Two-sided bounds on the π ionization energies of phenylborane

Phenylborane, C₆H₇B, is the planar ring C(BH₂)–CH–CH–CH–CH–CH, numbered 1 to 6 in that order, with B7 on C1. The ring atoms lie on a circle in the yz plane, with z pointing from its centre to C1 and numbers increasing from +z towards +y, and outside bonds are radial (120° angles within substituents). Its bonds, and their symmetric copies, are C1–C2 = 1.41, C2–C3 = 1.40, C3–C4 = 1.40, C1–B7 = 1.54, B–H = 1.19 and C–H = 1.09 Å. Ĥ is the Coulomb Hamiltonian of 6 π electrons (42 more are frozen) in 7 orbitals: π₁² π₂² π₃² of Hartree–Fock (RHF) in cc-pVDZ, and the 4 virtual π combinations closest to the STO-3G space. Its rounded integrals define a finite-basis problem, not the continuum one. Energies are in eV, with totals counted from E(RHF) = −255.979 Eh. The Fock levels are π₁ −13.67, π₂ −9.37 (34% on C1), π₃ −9.21 (26% each on C3 and C5), π₄ 4.17 (48% on B7), π₅ 6.45 (26% each on C2 and C6), π₆ 8.46 (39% on B7) and π₇ 12.96 (24% on C1). Percentages are uncertified weights of orbitals on atoms and, below, of vectors in excitations i → a of the RHF determinant (only the largest are listed).

ψ is the lowest of 260 ¹A₁ states (in C₂v). Bound the vertical ionization energies I₁ ≤ I₂ ≤ …, counted within each symmetry, to ²A₂ and ²B₁ states of C₆H₇B⁺ in the same orbitals, with trial spaces of up to n + 1 holes and n particles (1h, 2h1p, …) and sharp floors under higher levels. Bounds are rounded outwards. Widths are taken from the printed bounds; other table entries, intermediate steps and diagnostics use unrounded values.

As exceptions, the intervals for I + ε and comparisons between bounds come from the printed numbers. In the tables, the Ritz value θ₁ is an upper bound, and so is rounded up.

A converged Temple bound fixes ψ's energy at −1.7666. Counted from there, Ritz values θ_j are upper bounds on I_j. Let W be the Gram matrix of their residuals, with W₁₁ = σ₁². Let β_m be level m + 1, rounded down after an untimed diagonalization and proved by a Cholesky factorization, so that I_(m+1) ≥ β_m. If θ_m < β_m, the eigenvalues of the m×m matrix θ_j δ_jk − W_jk/√((β_m − θ_j)(β_m − θ_k)) are lower bounds on I₁ to I_m (Lehmann; Temple for m = 1).

²A₂ has 240 states, beginning with 90% π₃ hole, 41% π₂ π₃ → π₄, 27% π₂ π₃ → π₄ and 36% π₂ π₃ → π₄, and β₁ = 15.60, β₂ = 16.89 and β₃ = 17.87. The bare π₃ hole has θ = 9.211 + 1.767, and 31% of its variance is from 2h1p terms; its largest part is 11% π₁ π₂ → π₅. At 4h3p, θ₁ = 9.256, θ₂ = 15.633, W₁₁ = 0.6867, W₂₂ = 1.160 and |W₁₂| = 0.0005293. Temple gives I₁ ≥ 9.256 − 0.6867/(15.60 − 9.256) ≈ 9.14. For m = 2 the diagonal is 9.256 − 0.6867/7.634 = 9.17 and 15.633 − 1.160/1.257 = 14.71, and the coupling 0.0005293/√(7.634×1.257) = 0.000171, so I₁ ≥ 9.16 and I₂ ≥ 14.71.
space | size | ms | θ₁ | σ₁ | I₁ ≥ (m = 1) | I₁ ≥ (m = 2) | I₁ ≥ (m = 3) | I₂ without β₁
1h | 1 | 0.6 | 10.98 | 5.74 | 3.83 | – | – | –
2h1p | 18 | 0.9 | 10.22 | 4.74 | 6.04 | – | – | ≤ 16.95
3h2p | 85 | 2 | 9.31 | 1.52 | 8.93 | −2.81 | −0.27 | [9.00, 16.17]
4h3p | 179 | 3 | 9.256 | 0.829 | 9.147 | 9.165 | 9.175 | [15.00, 15.64]
5h4p | 231 | 5 | 9.2411 | 0.0333 | 9.2409 | 9.2409 | 9.2409 | [15.542, 15.609]
At 4h3p, m = 3 is 1.3 times as tight as Temple. At 3h2p, m = 2 is 32 times looser than Temple.

²B₁ has 250 states, beginning with 91% π₂ hole, 73% π₁ hole, 42% π₂ π₃ → π₅ and 27% π₃² → π₄, and β₁ = 12.46, β₂ = 15.75 and β₃ = 16.68. The bare π₂ hole has θ = 9.371 + 1.767, and 30% of its variance is from 2h1p terms; its largest part is 14% π₂ π₃² → π₅². At 3h2p, Temple gives I₁ ≥ 9.451 − 1.556²/(12.46 − 9.451) ≈ 8.64.
space | size | ms | θ₁ | σ₁ | I₁ ≥ (m = 1) | I₁ ≥ (m = 2) | I₁ ≥ (m = 3) | I₂ without β₁
1h | 2 | 0.8 | 11.14 | 5.83 | −14.55 | −111 | – | [3.77, 15.44]
2h1p | 21 | 0.7 | 10.41 | 4.81 | −0.83 | 1.77 | – | [6.08, 13.69]
3h2p | 88 | 1 | 9.46 | 1.56 | 8.64 | 9.06 | −23.52 | [11.53, 12.57]
4h3p | 186 | 3 | 9.41 | 0.860 | 9.16 | 9.28 | 9.30 | [12.27, 12.50]
5h4p | 239 | 4 | 9.3876 | 0.0801 | 9.3854 | 9.3865 | 9.3866 | [12.4678, 12.4688]
At 4h3p, m = 3 is 2.3 times as tight as Temple. At 3h2p, m = 3 is 40 times looser than Temple.

The best bounds, including those from β, compare with Koopmans' theorem (ε is the Fock level, as rounded) as follows, for the distinct tabulated levels enclosed to within 2 eV:
state | largest part | I | width/I | Koopmans' −ε | I + ε
1 ²A₂ | 90% π₃ hole | [9.2409, 9.2411] | 0.0022% | 9.21 | [0.0309, 0.0311]
1 ²B₁ | 91% π₂ hole | [9.3866, 9.3876] | 0.011% | 9.37 | [0.0166, 0.0176]
2 ²B₁ | 73% π₁ hole | [12.4678, 12.4688] | 0.0080% | 13.67 | [−1.2022, −1.2012]
2 ²A₂ | 41% π₂ π₃ → π₄ | [15.60, 15.609] | 0.058% | – | –